Quantum bond vibrations in a C₃₀H₁₈ skeleton with seven six-membered rings

In a Su–Schrieffer–Heeger model without Coulomb terms, 30 π electrons in all, each of spin ½, move on 30 carbon atoms, bonded along 1–2–3–4–5–6–7–8–9–10–11–12–13–14–1, 4–13, 5–10, 6–18–17–16–15–7, 16–22–21–20–19–17, 20–26–25–24–23–21, 24–30–29–28–27–25. The one-electron matrix h has −t on each of the 36 bonds, and each t is the coordinate of its own untruncated oscillator, with the potential (t − 1)²/κ and the quantum ω. In units of an unstrained bond's hopping, κ = 0.5 and ω = 0.2. Enclose the ground energy E, counted from the free oscillators' zero-point energy.

Bounds are rounded outwards (lower ones down, upper ones up), and both terms of a bond's energy are rounded so as to lower it. The tables' gaps come from the printed numbers.

At t = 1, det(x + h) = x³⁰ − 36x²⁸ + 576x²⁶ − 5422x²⁴ + 33509x²² − 143691x²⁰ + 440473x¹⁸ − 979574x¹⁶ + 1586429x¹⁴ − 1859753x¹² + 1552088x¹⁰ − 894526x⁸ + 338132x⁶ − 76578x⁴ + 8660x² − 289. The occupied Hückel levels are −2.551, −2.422, −2.205, −1.973, −1.720, −1.512, −1.475, −1.371, −1.231, −1.146, −1.051, −0.881, −0.679, −0.586, −0.231, which before rounding give −42.071. A Lewis structure that doubles 1–14, 2–3, 4–13, 5–10, 6–18, 7–15, 8–9, 11–12, 16–22, 17–19, 20–26, 21–23, 24–30, 25–27, 28–29, at t = 1.5, gives E ≤ −15·2.5 = −37.5.

At any geometry the electrons' energy is at least −tr|X|, with X = h − μ, and tr|X| ≤ tr(A + XA⁻¹X)/2 for every matrix A > 0. That is quadratic in the t's, so H lies above a set of softened harmonic oscillators. For μ = 0 and a diagonal A, each atom adds −A/2. A bond gains −ct², with c the mean of 1/A on its two atoms, and its ground energy is −c/(1 − κc) + (ω/2)(√(1 − κc) − 1).
A = 2.1, as in McClelland's bound, gives E ≥ −30·1.05 − 36(0.625 + 0.0128) = −54.4608. Better, take A = 1.9 on the 18 atoms with two bonds and 2.3 on the twelve atoms with three bonds:
eight bonds of type 2–2: c = 10/19, 1 − κc = 14/19, energy −0.7143 − 0.0142
20 bonds of type 2–3: c = 210/437, 1 − κc = 332/437, energy −0.6326 − 0.0129
eight bonds of type 3–3: c = 10/23, 1 − κc = 18/23, energy −0.5556 − 0.0116
So E ≥ −(18·1.9 + 12·2.3)/2 − 8·0.7285 − 20·0.6455 − 8·0.5672 = −54.1756.

From above, relaxing the bonds to t = 1 + κp, with p the bond order, moves the levels to −3.26, −3.10, −2.84, −2.55, −2.23, −1.99, −1.92, −1.80, −1.59, −1.51, −1.31, −1.17, −0.93, −0.80, −0.35, at an elastic cost of 6.327. From the unrounded levels, that determinant gives E ≤ −48.373, and mixing in states with one phonon and one electron–hole pair gives E ≤ −48.542 (70 ms). The unrounded levels' HOMO–LUMO gap goes from 0.462 to 0.694. The tables give upper minus lower bound relative to the upper bound's gain over Hückel, here 6.471. The choice A = |X|, with μ at the Fermi level, makes the inequality exact at one geometry. At the relaxed one its diagonal is 1.77, 1.76, 1.72, 2.03, 1.95, 2.02, 2.04, 1.70, 1.71, 2.03, 1.72, 1.71, 2.05, 1.71, 1.60, 2.06, 2.06, 1.61, 1.58, 2.06, 2.06, 1.58, 1.59, 2.05, 2.05, 1.59, 1.70, 1.75, 1.75, 1.70. The first two rows are worked above, and each later bound is a separate certificate with a full matrix A.
A | E ≥ | gap
a number | −54.4608 | 91%
by number of bonds | −54.1756 | 87%
|X| with every t ≈ 1.29 | −49.261 | 11%
|X| at the relaxed geometry | −49.133 | 9.1%
optimized (20 ms) | −49.103 | 8.7%

At the relaxed geometry the comparison potential touches the true one and is convex, so for classical nuclei that geometry is the global minimum (to 10⁻⁶ in energy). The optimized A leaves frequencies of 0.69 to 0.89 times ω. Against the determinant it loses 0.730, 3.4% of that in the potential's minimum and 96.6% in zero-point energy, while the phonon admixture gains 0.169. Uncertified:
bonds | Hückel p | relaxed t | mean t in the lower bound
1–2 | 0.61 | 1.30 | 1.30
1–14, 2–3 | 0.71 | 1.36 | 1.36
3–4, 13–14, 15–16 | 0.57 | 1.28 | 1.28
4–5 | 0.50 | 1.24 | 1.24
4–13 | 0.53 | 1.27 | 1.27
5–6 | 0.47 | 1.22 | 1.23
5–10 | 0.58 | 1.31 | 1.29
6–7 | 0.48 | 1.23 | 1.24
6–18 | 0.65 | 1.34 | 1.32
7–8, 9–10 | 0.50 | 1.23 | 1.24
7–15 | 0.64 | 1.33 | 1.32
8–9 | 0.78 | 1.40 | 1.39
10–11 | 0.53 | 1.26 | 1.26
11–12 | 0.75 | 1.39 | 1.38
12–13 | 0.53 | 1.25 | 1.25
16–17 | 0.45 | 1.23 | 1.22
16–22, 17–19 | 0.60 | 1.31 | 1.30
17–18 | 0.56 | 1.27 | 1.28
19–20, 21–22 | 0.59 | 1.30 | 1.29
20–21 | 0.45 | 1.22 | 1.22
20–26, 21–23 | 0.58 | 1.29 | 1.29
23–24, 25–26 | 0.62 | 1.32 | 1.31
24–25 | 0.47 | 1.23 | 1.24
24–30, 25–27 | 0.53 | 1.25 | 1.26
27–28, 29–30 | 0.74 | 1.39 | 1.37
28–29 | 0.58 | 1.27 | 1.28

one change | range of relaxed t | E ≥, relaxed A | E ≥, optimized A | E ≤ | gap
ω = 0.03 | as above | −48.488 | −48.487 | −48.401 | 1.4%
ω = 0.3 | as above | −49.512 | −49.450 | −48.613 | 13%
ω = 0.5 | as above | −50.270 | −50.120 | −48.738 | 21%
ω = 1 | as above | −52.166 | −51.696 | −48.983 | 39%
κ = 0.1 | 1.05 to 1.08 | −43.502 | −43.500 | −43.370 | 10%
κ = 0.2 | 1.09 to 1.16 | −44.922 | −44.915 | −44.666 | 9.6%
κ = 0.3 | 1.13 to 1.24 | −46.333 | −46.319 | −45.959 | 9.3%
κ = 1.2 | 1.47 to 2.02 | −58.798 | −58.707 | −57.586 | 7.2%
κ = 1.5 | 1.55 to 2.31 | unstable | −62.796 | −61.482 | 6.8%